Four strictly correlated electrons in a dot of 16 squares

In the continuous plane, the density ρ is constant on unit squares, listed with their lowest corners: A (1,0) 0.4, B (1,1) 0.25, C (3,1) 0.15, D (0,2) 0.2, E (1,2) 0.15, F (2,2) 0.3, G (3,2) 0.4, H (4,2) 0.3, J (0,3) 0.35, K (1,3) 0.4, L (2,3) 0.25, M (3,3) 0.15, P (4,3) 0.15, Q (2,4) 0.2, R (3,4) 0.25, Y (4,4) 0.1. Pairs at distance d repel with w = 1/d. V is the least mean repulsion of any plan, a joint distribution of the 4 positions with density ρ.

Bounds on V are rounded outwards (lower ones down, upper ones up). Gaps come from the printed numbers.

With ∫rρ = (9.75, 11.2) and ∫r²ρ ≈ 67.47, the mean d² of a pair is at most (2/3)(67.47 − 220.5/4) = 8.23, which would need a fixed centre of mass. As w is falling and convex in d², V ≥ 2.091.

A plan on cell centres becomes a continuous one, with the same distances, when all particles slide together across their cells. This one gives V ≤ 2.460:
probability | cells | d² | repulsion, rounded
0.05 | AFJM | 5, 10, 13, 5, 2, 9 | 0.447 + 0.316 + 0.277 + 0.447 + 0.707 + 0.333 = 2.527
0.05 | AFKP | 5, 9, 18, 2, 5, 9 | 0.447 + 0.333 + 0.236 + 0.707 + 0.447 + 0.333 = 2.503
0.05 | AGJL | 8, 10, 10, 10, 2, 4 | 0.354 + 0.316 + 0.316 + 0.316 + 0.707 + 0.500 = 2.509
0.25 | AGKR | 8, 9, 20, 5, 4, 5 | 0.354 + 0.333 + 0.224 + 0.447 + 0.500 + 0.447 = 2.305
0.1 | BGKY | 5, 4, 18, 5, 5, 10 | 0.447 + 0.500 + 0.236 + 0.447 + 0.447 + 0.316 = 2.393
0.1 | BHJL | 10, 5, 5, 17, 5, 4 | 0.316 + 0.447 + 0.447 + 0.243 + 0.447 + 0.500 = 2.400
0.05 | BJLP | 5, 5, 13, 4, 16, 4 | 0.447 + 0.447 + 0.277 + 0.500 + 0.250 + 0.500 = 2.421
0.1 | CEJM | 5, 13, 4, 2, 5, 9 | 0.447 + 0.277 + 0.500 + 0.707 + 0.447 + 0.333 = 2.711
0.05 | CELP | 5, 5, 5, 2, 10, 4 | 0.447 + 0.447 + 0.447 + 0.707 + 0.316 + 0.500 = 2.864
0.2 | DFHQ | 4, 16, 8, 4, 4, 8 | 0.500 + 0.250 + 0.354 + 0.500 + 0.500 + 0.354 = 2.458

For a lower bound, take any plan and round each coordinate up or down at random, independently and without bias, to a mesh of spacing h. That adds a variance of h²/6 on average, so if w″ ≤ κ the repulsion rises by at most κh²/6 for each pair and axis, or 2κh² in all. Lowering 1/d to (3c² − d²)/(2c³) for d < c makes κ = 2/c³. Whatever the plan, each cell's weight goes equally to its corners, giving node occupations m. So for any potential u on the nodes, the rounded plan costs at least the mesh bound, Σmu + min(repulsion − Σu), minimized over all their configurations. For h = 1 and c = 2.6, with an optimal u rounded:
y = 0, x = 1, 2: m = 0.1, 0.1; u = 0, 0.057
y = 1, x = 1, 2, 3, 4: m = 0.1625, 0.1625, 0.0375, 0.0375; u = 0.201, 0.324, 0.285, 0.158
y = 2, x = 0, 1, 2, 3, 4, 5: m = 0.05, 0.15, 0.175, 0.2125, 0.2125, 0.075; u = 0.167, 0.407, 0.55, 0.532, 0.366, 0.124
y = 3, x = 0, 1, 2, 3, 4, 5: m = 0.1375, 0.275, 0.275, 0.275, 0.25, 0.1125; u = 0.178, 0.458, 0.62, 0.617, 0.446, 0.164
y = 4, x = 0, 1, 2, 3, 4, 5: m = 0.0875, 0.1875, 0.2125, 0.2125, 0.1625, 0.0625; u = 0.112, 0.338, 0.502, 0.5, 0.362, 0.116
y = 5, x = 2, 3, 4, 5: m = 0.05, 0.1125, 0.0875, 0.025; u = 0.227, 0.25, 0.152, 0.01
Rounded down, Σmu is 1.4991 and the minimum is 0.6606, with particles at (1, 0), (3, 3), (3, 3) and (0, 4).

Finer meshes, with upper bounds from sliding plans across cells of side h (the best of which stands for V in gap/V), give
h | nodes | c | mesh bound | 2κh², rounded up | V ≥ | V ≤ | gap/V | time
1 | 28 | 2.6 | 2.159 | 0.228 | 1.931 | 2.460 | 22% | 0.06 s
1/2 | 87 | 2.2 | 2.291 | 0.094 | 2.197 | 2.386 | 7.9% | 2 s

Averages over the finest plan (uncertified):
one electron in | the others' centre | nearest neighbour
A, around (1.5, 0.5) | (2.6, 3.3) | 2.6
B, around (1.5, 1.5) | (2.8, 3.3) | 2.2
C, around (3.5, 1.5) | (2.1, 3.2) | 2.1
D, around (0.5, 2.5) | (3.1, 3.0) | 2.0
E, around (1.5, 2.5) | (2.7, 2.8) | 2.1
F, around (2.5, 2.5) | (2.4, 3.0) | 1.9
G, around (3.5, 2.5) | (2.1, 2.9) | 2.1
H, around (4.5, 2.5) | (1.8, 3.0) | 2.1
J, around (0.5, 3.5) | (3.0, 2.5) | 2.1
K, around (1.5, 3.5) | (2.8, 2.6) | 2.0
L, around (2.5, 3.5) | (2.4, 2.5) | 2.0
M, around (3.5, 3.5) | (2.0, 2.5) | 1.9
P, around (4.5, 3.5) | (1.8, 2.6) | 2.1
Q, around (2.5, 4.5) | (2.4, 2.4) | 2.1
R, around (3.5, 4.5) | (2.1, 2.2) | 2.1
Y, around (4.5, 4.5) | (2.1, 2.7) | 2.4